Two-photon Rabi model with a Kerr term: fifth level of a sector

A doublet (σz = ±1, σ₊ = σ₋† = |↑⟩⟨↓|) couples to an untruncated oscillator a. In units of a's quantum,
H = a†a + 0.25σz + 0.02a†²a² + 0.4(a² + a†²)(σ₊ + σ₋).
Enclose the fifth-lowest eigenvalue E among the states that H connects to |0,↑⟩ (no quanta).

Bounds are rounded outwards (lower ones down, upper ones up). Gaps come from the printed numbers.

a²σ₋ annihilates |0,↑⟩, and a†²σ₋ and a†²σ₊ alternately generate |0,↑⟩, |2,↓⟩, |4,↑⟩, |6,↓⟩, |8,↑⟩, …. In this chain d(n) = ⟨n|H|n⟩ and β(n) = ⟨n−1|H|n⟩², counting sites from 0.
|4j,↑⟩: d(2j) = 4j + 0.25 + 0.02(4j)(4j−1) = 0.32j² + 3.92j + 0.25, β(2j) = 0.16(4j)(4j−1).
|4j+2,↓⟩: d(2j+1) = (4j+2) − 0.25 + 0.02(4j+2)(4j+1) = 0.32j² + 4.24j + 1.79, β(2j+1) = 0.16(4j+2)(4j+1).
Thus d = 0.25, 1.79, 4.49, 6.35, 9.37, 11.55, 14.89, 17.39, … and β = 0, 0.32, 1.92, 4.8, 8.96, 14.4, 21.12, 29.12, ….

For any weight q > 0, a link can lower the energy by at most qψ(n)² + (β/q)ψ(n−1)², by a completed square. So H ≥ diag R, with R(n) = d(n) − q(n) − β(n+1)/q(n+1) and q(0) = 0. For the tail, q(2j) = 0.5(4j) and q(2j+1) = 0.5(4j+2) give
R(2j) = 0.32j² + 3.92j + 0.25 − 0.5(4j) − 0.32(4j+1) = 0.32j² + 0.64j − 0.07,
R(2j+1) = 0.32j² + 4.24j + 1.79 − 0.5(4j+2) − 0.32(4j+3) = 0.32j² + 0.96j − 0.17.
Beyond site 13, R(n) ≥ R(14) = 20.09 ≥ x = 7.224, so there the pivots of H − x, eliminated inwards by p(n) = d(n) − x − β(n+1)/p(n+1), are at least q(n). From q(14) = 14, rounding down:
p(13): 31.526 − 120.96/14 → 22.886
p(12): 28.066 − 104/22.886 → 23.521
p(11): 23.766 − 88.32/23.521 → 20.011
p(10): 20.626 − 73.92/20.011 → 16.932
p(9): 16.646 − 60.8/16.932 → 13.055
p(8): 13.826 − 48.96/13.055 → 10.075
p(7): 10.166 − 38.4/10.075 → 6.354
p(6): 7.666 − 29.12/6.354 → 3.083
p(5): 4.326 − 21.12/3.083 → −2.525
p(4): 2.146 + 14.4/2.525 → 7.848
p(3): −0.874 − 8.96/7.848 → −2.016
p(2): −2.734 + 4.8/2.016 → −0.354
p(1): −5.434 + 1.92/0.354 → −0.011
p(0): −6.974 + 0.32/0.011 → 22.116
With four negative pivots, Sylvester's law of inertia allows at most four levels below x, so E ≥ 7.224.

Cutting the chain after site 13 can only raise each level (Ritz). At x = 7.226, rounding up:
p(13): 31.524 → 31.524
p(12): 28.064 − 104/31.524 → 24.765
p(11): 23.764 − 88.32/24.765 → 20.198
p(10): 20.624 − 73.92/20.198 → 16.965
p(9): 16.644 − 60.8/16.965 → 13.061
p(8): 13.824 − 48.96/13.061 → 10.076
p(7): 10.164 − 38.4/10.076 → 6.353
p(6): 7.664 − 29.12/6.353 → 3.081
p(5): 4.324 − 21.12/3.081 → −2.53
p(4): 2.144 + 14.4/2.53 → 7.836
p(3): −0.876 − 8.96/7.836 → −2.019
p(2): −2.736 + 4.8/2.019 → −0.358
p(1): −5.436 + 1.92/0.358 → −0.072
p(0): −6.976 + 0.32/0.072 → −2.531
Five are negative, so E < 7.226.

Likewise, with more digits and enough sites to converge, for levels 1 to 6:
level | uncoupled | lower | upper
1 | 0.25 | −0.0045 | −0.0044
2 | 1.79 | 1.1874 | 1.1875
3 | 4.49 | 2.8912 | 2.8913
4 | 6.35 | 5.0710 | 5.0711
5 | 9.37 | 7.2250 | 7.2251
6 | 11.55 | 9.6212 | 9.6213
Levels 1 and 2 stay at least 1.19 apart.

Levels 4 to 6 have the mean spacing D ≈ 2.28. Each row is a separate certificate, whose pivots keep more digits than the worked ones.
last site kept | lower (pivots) | upper (chain cut there) | gap/D | time
4 | 3.03 (tail) | 11.43 | 3.7 | 4 ms
6 | 5.59 (tail) | 8.07 | 1.1 | 4 ms
8 | 7.11 | 7.36 | 0.11 | 4 ms
11 | 7.2223 | 7.2268 | 0.0020 | 4 ms
14 | 7.225064 | 7.225078 | 6.1e-6 | 5 ms
17 | 7.225073372 | 7.225073388 | 7.0e-9 | 5 ms
(tail): set by the least R further out.

The uncertified eigenvector's largest weights are 26% on |6,↓⟩, 22% on |4,↑⟩ and 19% on |12,↑⟩, with ⟨a†a⟩ ≈ 8.86 and ⟨σz⟩ ≈ −0.009.